Nucleation of superconductivity at a surface in a reversing magnetic field

The linearized Ginzburg–Landau operator H = −∂²/∂x² + (−i∂/∂y − A(x))² + V(x) acts in the continuum half-plane, with ∂ψ/∂x = 0 at x = 0. The field B = A′ is 2 for 0 < x < 2, −0.5 for 2 < x < 3.5 and 1 for x > 3.5, and A(0) = 0. V is 0.5 for 2 < x < 3.5, and otherwise 0. Enclose E, the bottom of the spectrum.

Bounds are rounded outwards (lower ones down, upper ones up), and the least values of G and the parabolas' minima are rounded down. Gaps come from the printed numbers.

Here A = 2x, −½x + 5 and x − 0.25 in turn. For ψ = e^(iky)f(x), the potential for f is (A − k)² + V, with lowest level E(k).

From above, take f = −6 + 7x − x² on 1 < x < 6, and 0 elsewhere.
x | ∫f² | ∫f′² | ∫Af² | ∫A²f²
1 to 2 | 181/30 | 49/3 | 209/10 | 2568/35
2 to 3.5 | 921/20 | 9/2 | 210783/1280 | ≈590.830
3.5 to 6 | 625/12 | 125/6 | 26875/128 | 1543125/1792
The best k is ⟨A⟩ ≈ 3.79714, with energy 0.4000 + 14.6431 − 14.4183 + 0.2210 (the last from V), so E ≤ 0.846.

At k = 3.7, for any continuous F, expanding ∫(f′ + Ff)² ≥ 0 bounds E(k) by the least of G = F′ − F² + (A − 3.7)² + V.
x | F | G | least
0 to 0.5 | −3.52x | 10.17 − 14.8x − 8.3904x² | 0.672
0.5 to 1 | −1.92 + 0.32x | 10.3236 − 13.5712x + 3.8976x² | 0.650
1 to 1.5 | −2.8 + 1.2x | 7.05 − 8.08x + 2.56x² | 0.690
1.5 to 2 | −2.8 + 1.2x | 7.05 − 8.08x + 2.56x² | 0.674
2 to 2.5 | −0.88 + 0.24x | 1.6556 − 0.8776x + 0.1924x² | 0.654
2.5 to 3 | −0.88 + 0.24x | 1.6556 − 0.8776x + 0.1924x² | 0.664
3 to 3.5 | −0.64 + 0.16x | 1.9404 − 1.0952x + 0.2244x² | 0.674
3.5 to 4 | −2.6 + 0.72x | 9.5625 − 4.156x + 0.4816x² | 0.644
4 to 4.5 | −2.92 + 0.8x | 7.8761 − 3.228x + 0.36x² | 0.640
4.5 to 5 | −2.92 + 0.8x | 7.8761 − 3.228x + 0.36x² | 0.640
above 5 | −3.42 + 0.9x | 4.8061 − 1.744x + 0.19x² | 0.836
The boundary term has the right sign, as F(0) = 0 ≥ 0, so E(3.7) ≥ 0.640, against an uncertified estimate of 0.741.

Outside −2.5 ≤ k ≤ 6.5, |A − k| ≥ 2.5 for 0 ≤ x ≤ 3.5. Any zero of A − k then has 2.5 magnetic lengths of uniform field on each side. Cut out with Neumann ends, that oscillator starts above 0.98|B|, and the potential is higher everywhere else, so E(k) ≥ 0.98. In between, E(k) − k² is a minimum of functions linear in k, so it's concave and lies above its chords. Fine step potentials bound E(k) at each node:
k | E(k) ≥ | parabola below E back to the last node (rounded) | its minimum
−2.5 | 11.553 | – | –
1 | 1.182 | k² − 1.4631k + 1.6451 | 1.109 at 0.73
2 | 1.486 | k² − 2.6960k + 2.8780 | 1.060 at 1.35
3 | 1.087 | k² − 5.3990k + 8.2840 | 0.996 at 2.70
3.6 | 0.749 | k² − 7.1633k + 13.5770 | 0.748 at 3.58
3.73 | 0.740 | k² − 7.3992k + 14.4262 | 0.739 at 3.70
3.9 | 0.758 | k² − 7.52412k + 14.89206 | 0.738 at 3.76
4.2 | 0.844 | k² − 7.81333k + 16.02000 | 0.757 at 3.91
4.8 | 0.976 | k² − 8.7800k + 20.0800 | 0.807 at 4.39
5.6 | 0.999 | k² − 10.3713k + 27.7180 | 0.827 at 5.19
6.5 | 0.999 | k² − 12.1000k + 37.3990 | 0.796 at 6.05
The weakest stretch, 3.73 to 3.9, gives E ≥ 0.738.

Finite elements at k = 3.718 give E ≤ 0.740335. Adding nodes where the bound is weakest, with each E(k) bounded to five places:
nodes | weakest k | lower | gap/max abs(B) | seconds
2 | 2.59 | −15 | 7.9 | 0.5
4 | 4.76 | −2.1 | 1.4 | 0.9
7 | 5.64 | 0.26 | 0.24 | 1
11 | 3.70 | 0.73939 | 4.7e-4 | 2
14 | 3.72 | 0.740278 | 2.9e-5 | 3
With 14 nodes, the parabolas stay above the unrounded upper bound outside [3.7, 3.73], so any minimizing k lies there.

At k = 3.718, ⟨x⟩ ≈ 3.36, ⟨(A − k)²⟩ ≈ 0.216 and E″ ≈ 1.2, and the regions hold 0.08999, 0.44756 and 0.46245 of the state (uncertified). The band dips at least 0.259 below the bulk Landau level 1.